Ground-state positivity for the transverse-field Ising model on a tree of five sites

Each site has a spin ½ with Pauli matrices X, Y, Z, and a string is a product of these. Without a trial state, bound ⟨O⟩ from below in every ground state, for
  (a) H = 2Z₁Z₂ + 2Z₂Z₃ + Z₂Z₄ + Z₄Z₅ − 3X₁ − 5X₂ − 3X₃ − 3X₄ − 5X₅
    O = X₂
  (b) H = Z₁Z₂ + Z₂Z₃ + Z₂Z₄ + Z₄Z₅ − 5X₁ − 5X₂ − 5X₃ − 5X₄ − 5X₅
    O = X₄
  (c) H = −Z₁Z₂ − Z₂Z₃ − Z₂Z₄ − Z₄Z₅ − X₁ − X₂ − X₃ − X₄ − X₅
    O = X₅
  (d) H = −2Z₁Z₂ − 2Z₂Z₃ − 2Z₂Z₄ + Z₄Z₅ − X₁ − 4X₂ − X₃ − 4X₄ − X₅
    O = X₁

Lower bounds are rounded down. Percentages come from the rounded numbers as printed.

(a) No operator A can lower a ground state's energy E₀, so ⟨A†[H, A]⟩ = ⟨A†(H − E₀)A⟩ ≥ 0. Write Re for the Hermitian part. Squares have nonnegative means in any state. A commutator with H has mean 0 in any eigenstate. Take
  A₁ = 8Z₂ − 6iY₂ − Z₃
    [H, A₁] = −24Z₁X₂ − 24X₂Z₃ − 60Z₂ − 12X₂Z₄ + 80iY₂ − 6iY₃
    Re(A₁†[H, A₁]) = −960 − 144Z₁Z₂ − 84Z₂Z₃ − 72Z₂Z₄ + 1024X₂ + 6X₃ + 24Z₁X₂Z₃ + 12X₂Z₃Z₄ + 36Y₂Y₃
  A₂ = 8X₂ + 5Z₁Z₂ − 9iZ₁Y₂ − iY₂Z₃
    A₂†A₂ = 171 + 144Z₁Z₂ + 16Z₂Z₃ − 90X₂ − 10Z₁X₂Z₃ + 18Z₁Z₃
  i[H, Y₂Z₃]/2 = 2Z₁X₂Z₃ + 2X₂ + X₂Z₃Z₄ + 5Z₂Z₃ − 3Y₂Y₃, whose mean is 0
Let W = Re(A₁†[H, A₁]) + A₂†A₂ + 13(i[H, Y₂Z₃]/2), and compare it with O term by term:
operator | coefficient in W | in 960·O
X₂ | 1024 − 90 + 13·2 = 960 | 960
Z₁Z₂ | −144 + 144 = 0 | 0
Z₂Z₃ | −84 + 16 + 13·5 = −3 | 0
Z₂Z₄ | −72 | 0
X₃ | 6 | 0
Z₁X₂Z₃ | 24 − 10 + 13·2 = 40 | 0
X₂Z₃Z₄ | 12 + 13 = 25 | 0
Y₂Y₃ | 36 + 13·(−3) = −3 | 0
Z₁Z₃ | 18 | 0
1 | −960 + 171 = −789 | 0
So 960·O = W + 789 + 3Z₂Z₃ + 72Z₂Z₄ − 6X₃ − 40Z₁X₂Z₃ − 25X₂Z₃Z₄ + 3Y₂Y₃ − 18Z₁Z₃. As ⟨W⟩ ≥ 0 and no string's mean exceeds 1 in size, ⟨O⟩ ≥ (789 − 3 − 72 − 6 − 40 − 25 − 3 − 18)/960 = 311/480 ≥ 0.6479.

Numerically (uncertified) the mean is 0.930, of which the bound proves 70%.

(b) Take
  A₁ = 9Z₄ − 9iY₄ − Z₂
    [H, A₁] = −18Z₂X₄ − 90Z₄ − 18X₄Z₅ − 10iY₂ + 90iY₄
    Re(A₁†[H, A₁]) = −1620 − 72Z₂Z₄ − 162Z₄Z₅ + 10X₂ + 1638X₄ + 18Z₂X₄Z₅ + 90Y₂Y₄
  A₂ = X₄ + 4Z₄Z₅ − 4iY₄Z₅
    A₂†A₂ = 33 + 8Z₄Z₅ − 32X₄
  i[H, Z₂Y₄]/2 = X₄ + Z₂X₄Z₅ − 5Y₂Y₄ + 5Z₂Z₄, whose mean is 0
Let W = Re(A₁†[H, A₁]) + 20A₂†A₂ + 15(i[H, Z₂Y₄]/2):
operator | in W | in 1013·O
X₄ | 1638 + 20·(−32) + 15 = 1013 | 1013
Z₂Z₄ | −72 + 15·5 = 3 | 0
Z₄Z₅ | −162 + 20·8 = −2 | 0
X₂ | 10 | 0
Z₂X₄Z₅ | 18 + 15 = 33 | 0
Y₂Y₄ | 90 + 15·(−5) = 15 | 0
1 | −1620 + 20·33 = −960 | 0
So 1013·O = W + 960 − 3Z₂Z₄ + 2Z₄Z₅ − 10X₂ − 33Z₂X₄Z₅ − 15Y₂Y₄. Thus ⟨O⟩ ≥ (960 − 3 − 2 − 10 − 33 − 15)/1013 = 897/1013 ≥ 0.8854.

Numerically the mean is 0.990, of which the bound proves 89%.

(c) Take
  A₁ = 4Z₅ − 3iY₅
    [H, A₁] = 6Z₄X₅ + 8iY₅ − 6Z₅
    Re(A₁†[H, A₁]) = −48 + 18Z₄Z₅ + 50X₅
  A₂ = 3Z₅ − 2iY₅ − 2Z₄
    A₂†A₂ = 17 − 12X₅ − 12Z₄Z₅
Let W = 2Re(A₁†[H, A₁]) + 3A₂†A₂:
operator | in W | in 64·O
X₅ | 2·50 + 3·(−12) = 64 | 64
Z₄Z₅ | 2·18 + 3·(−12) = 0 | 0
1 | 2·(−48) + 3·17 = −45 | 0
So 64·O = W + 45. As ⟨W⟩ ≥ 0, ⟨O⟩ ≥ 45/64 ≥ 0.7031.

Numerically the mean is 0.852, of which the bound proves 83%.

(d) Take
  A₁ = 7Z₁ − 3iY₁
    [H, A₁] = 12X₁Z₂ + 14iY₁ − 6Z₁
    Re(A₁†[H, A₁]) = −84 + 36Z₁Z₂ + 116X₁
  A₂ = 9X₁ − 5Z₁Z₂ + 10iY₁Z₂
    A₂†A₂ = 206 − 180Z₁Z₂ − 100X₁
Let W = 5Re(A₁†[H, A₁]) + A₂†A₂:
operator | in W | in 480·O
X₁ | 5·116 − 100 = 480 | 480
Z₁Z₂ | 5·36 − 180 = 0 | 0
1 | 5·(−84) + 206 = −214 | 0
So 480·O = W + 214. Thus ⟨O⟩ ≥ 107/240 ≥ 0.4458.

Numerically the mean is 0.837, of which the bound proves 53%.